The spinless Salpeter equation for a particle of mass 1 in a logarithmically softened charge

In the continuum in three dimensions (ħ = c = 1), H = √(p² + 1) + V(r), with V = −0.2 ln(1 + 4/r). Bound the lowest level E for ℓ = 0, 1 and 2. Gaps are relative to the binding energy below 1.

Bounds are rounded outwards (lower ones down, upper ones up). Gaps and other percentages come from the printed numbers.

Two local substitutes for the root give lower bounds. One is Herbst's inequality, which in the sector ℓ is |p| ≥ C/r with C = 2Γ(ℓ/2 + 1)²/Γ(ℓ/2 + ½)². It's applied after √(p² + 1) ≥ s|p| + √(1 − s²) for any s in [0, 1]. The other uses that the square root is operator monotone: for any φ(r), 1 + p² ≥ M = 1 + φ′ + (2ℓ + 2)φ/r − φ², so H ≥ V + √M if M ≥ 0. From above, the root lies below each tangent (1 + p² + μ²)/(2μ), which gives a Schrödinger operator, and Ritz's method can take it exactly in momentum space. All bounds are proved in interval arithmetic. Brackets show the gap to the best bound on the other side.

For ℓ = 0, where the binding energy is about 0.103 (uncertified):
- With C = 2/π and s = 0.37, V + 0.37C/r ≥ −0.1035, with its minimum at r ≈ 1.7, and the mass adds about 0.9290, so E ≥ 0.825 (70%).
- φ = 0.35 gives M = 0.7/r + 0.8775 and E ≥ 0.884 (13%), tightest at r ≈ 2.8.
- φ = 0.444 − 0.61/(2 + r) gives M = 0.888/r + 0.802864 − 1.22/(r(2 + r)) + 0.54168/(2 + r) + 0.2379/(2 + r)² and E ≥ 0.8959 (1.1%), tightest at r ≈ 2.1.
- The best φ solves a Klein–Gordon problem: a validated node count shows 1 + p² ≥ max(0.89682 − V, 0)², so E ≥ 0.89682 (0.19%).
- The nonrelativistic tangent μ = 1 adds 1 to the level of p²/2 + V, at most −0.099831, so E ≤ 0.90017 (3.3%).
- The tangent μ = 1.053 adds about 1.001334 to the level of p²/2.106 + V, at most −0.102472, so E ≤ 0.89887 (2.0%).
- The radial function e^(−0.35r) has ⟨V⟩ ≈ −0.158891 and ⟨p²⟩ = 0.1225, so Jensen's inequality would put its kinetic term below 1.059482. Its momentum density, ∝ p²/(p² + 0.1225)⁴, gives about 1.056342, so E ≤ 0.89746 (0.62%).
- Polynomials of 4, 6 and 8 terms times e^(−0.5r) give E ≤ 0.8970165, 0.8970162 and 0.8970161 (1.1 s).
So 0.89682 ≤ E ≤ 0.8970161, a gap of 0.19%. The last Ritz step gained under 0.1% of that.

For ℓ = 1, where the binding energy is about 0.0481 (uncertified):
- With C = π/2 and s = 0.29, V + 0.29C/r ≥ −0.02652, with its minimum at r ≈ 5.3, and the mass adds about 0.95703, so E ≥ 0.9305 (44%).
- φ = 0.27 gives M = 1.08/r + 0.9271 and E ≥ 0.9494 (5.2%), tightest at r ≈ 7.5.
- φ = 0.075 + 0.23056r/(2 + r) gives M = 0.3/r + 0.994375 + 1.1528/(2 + r) − 0.034584r/(2 + r) − 0.23056r/(2 + r)² − 0.0531579136r²/(2 + r)² and E ≥ 0.951869 (0.062%), tightest at r ≈ 3.2 and 10.
- The best φ gives E ≥ 0.951883 (0.033%).
- The nonrelativistic tangent μ = 1 adds 1 to the level of p²/2 + V, at most −0.0471241, so E ≤ 0.952876 (2.1%).
- The tangent μ = 1.033 adds about 1.0005271 to the level of p²/2.066 + V, at most −0.0481679, so E ≤ 0.952360 (0.99%).
- The radial function r e^(−0.26r) has ⟨V⟩ ≈ −0.0806647 and ⟨p²⟩ = 0.0676, so Jensen's inequality would put its kinetic term below 1.0332474. Its momentum density, ∝ p⁴/(p² + 0.0676)⁶, gives about 1.0326662, so E ≤ 0.952002 (0.25%).
- Polynomials of 4, 6 and 8 terms times r e^(−0.4r) give E ≤ 0.95190091, 0.95189887 and 0.95189886 (1.2 s).
So 0.951883 ≤ E ≤ 0.95189886, a gap of 0.033%. The last Ritz step gained under 0.1% of that.

For ℓ = 2, where the binding energy is about 0.0269 (uncertified):
- With C = 8/π and s = 0.23, V + 0.23C/r ≥ −0.00879, with its minimum at r ≈ 11, and the mass adds about 0.97319, so E ≥ 0.9644 (32%).
- φ = 0.21 gives M = 1.26/r + 0.9559 and E ≥ 0.97241 (2.6%), tightest at r ≈ 13.
- φ = 0.0507 + 0.17893r/(2 + r) gives M = 0.3042/r + 0.99742951 + 1.25251/(2 + r) − 0.018143502r/(2 + r) − 0.17893r/(2 + r)² − 0.0320159449r²/(2 + r)² and E ≥ 0.973096 (0.048%), tightest at r ≈ 15.
- The best φ gives E ≥ 0.9731068 (0.0074%).
- The nonrelativistic tangent μ = 1 adds 1 to the level of p²/2 + V, at most −0.02652980, so E ≤ 0.9734702 (1.4%).
- The tangent μ = 1.021 adds about 1.00021596 to the level of p²/2.042 + V, at most −0.02696504, so E ≤ 0.9732510 (0.54%).
- The radial function r² e^(−0.21r) has ⟨V⟩ ≈ −0.04851179 and ⟨p²⟩ = 0.0441, so Jensen's inequality would put its kinetic term below 1.02181212. Its momentum density, ∝ p⁶/(p² + 0.0441)⁸, gives about 1.02164167, so E ≤ 0.9731299 (0.086%).
- Polynomials of 4, 6 and 8 terms times r² e^(−0.3r) give E ≤ 0.973110584, 0.973108801 and 0.973108798 (1.2 s).
So 0.9731068 ≤ E ≤ 0.973108798, a gap of 0.0074%. The last Ritz step gained 0.15% of that.

The step from ℓ = 0 to ℓ = 1 is therefore between 0.05486 and 0.05508.